Temple and Schur bounds for V₃Cr₂ as a triangular bipyramid

Sites 1, 2, 3 are V⁴⁺ (s = 1/2); sites 4, 5 are Cr³⁺ (s = 3/2). H = Σ J Sᵢ·Sⱼ over 9 bonds (model values, cm⁻¹):
J = 60 on 1–2, 1–3, 2–3
J = 34 on 1–4
J = 30 on 1–5, 2–4, 2–5, 3–4, 3–5
Bound E(S), the lowest energy of total spin S, and find the ground state's spin.

Bounds are rounded outwards (lower ones down, upper ones up), and the terms of Schur's sum are rounded up. Errors and differences come from the printed numbers.

With S(…) summing spins, H is H₀ = 60 S₁·S₃ + 60 S(1,3)·S₂ + 30 S(1,2,3)·S(4,5) plus V = 4 S₁·S₄. If S(1,3), S(1,2,3) and S(4,5) have spins a, b and c, H₀ has Kambe's levels ε = 15 b(b+1) − 15 c(c+1) + 15 S(S+1) − 67.5. Also 4 S₁·S₄ ≥ −4×(1/2)×(3/2 + 1) = −5.

By Weyl, a sector's nth level is at least its nth ε − 5; ρ is this bound for n = 2. Its first Kambe state has ⟨H⟩ = η ≥ E, where each bond of V adds J × projection factors × the dot product of the groups it joins. V's squared elements w to other states follow from 6j symbols, and only nonzero ones are listed. Temple gives E ≥ η − Σw/(ρ − η) if η < ρ. The Schur complement gives E ≥ L if L < ρ and Σ w/(ε − 5 − L) ≤ η − L.

S = 3/2, 8 multiplets: (a, b, c) = (1, 3/2, 3) at ε = −135, (0, 1/2, 2) at −90, (1, 1/2, 2) at −90, (1, 3/2, 2) at −45, …
  η = −135 + 4×(1/3)×(1/2)×(−6) = −139, and ρ = −95.
  To (0, 1/2, 2) at −90: w = 4²×21/80 = 4.2
  To (1, 1/2, 2) at −90: w = 4²×7/80 = 1.4
  To (1, 3/2, 2) at −45: w = 4²×7/80 = 1.4
  Temple: E ≥ −139 − 7/44 ≥ −139.160.
  Schur: L = −139.143 works, as 4.2/44.143 + 1.4/44.143 + 1.4/89.143 ≤ 0.0952 + 0.0318 + 0.0158 = 0.1428 ≤ 0.143.

S = 5/2, 7 multiplets: (a, b, c) = (0, 1/2, 3) at ε = −105, (1, 1/2, 3) at −105, (1, 3/2, 3) at −60, (0, 1/2, 2) at −15, …
  η = −105 + 0 = −105. The lowest ε is degenerate, so Weyl's E ≥ −110 stands.

Diagonalization certifies −139.124611 ≤ E(3/2) ≤ −139.124610. Errors from that upper end, relative to η − E ≈ −139 + 139.12461 = 0.12461, with Schur and Ritz keeping the lowest Kambe states exactly:
  Weyl: ≥ −140 (703%)
  Temple: ≥ −139.160 (28%)
  1 state: ≥ −139.143 (15%), ≤ −139 (100%)
  3 states: ≥ −139.12508 (0.38%), ≤ −139.111 (11%)
  6 states: ≥ −139.124612 (<0.01%), ≤ −139.124607 (<0.01%)
Second-order perturbation theory, −139 − 4.2/45 − 1.4/45 − 1.4/90 ≈ −139.140, is too low by 12% of η − E.

For other spins Weyl gives E(1/2) ≥ −95 from (1, 3/2, 2), E(7/2) ≥ −5 from (0, 1/2, 3), E(9/2) ≥ 175 from (1, 3/2, 3). So S = 3/2 is lowest, by between −110 + 139.12461 = 29.12461 and −105 + 139.124611 = 34.124611 cm⁻¹.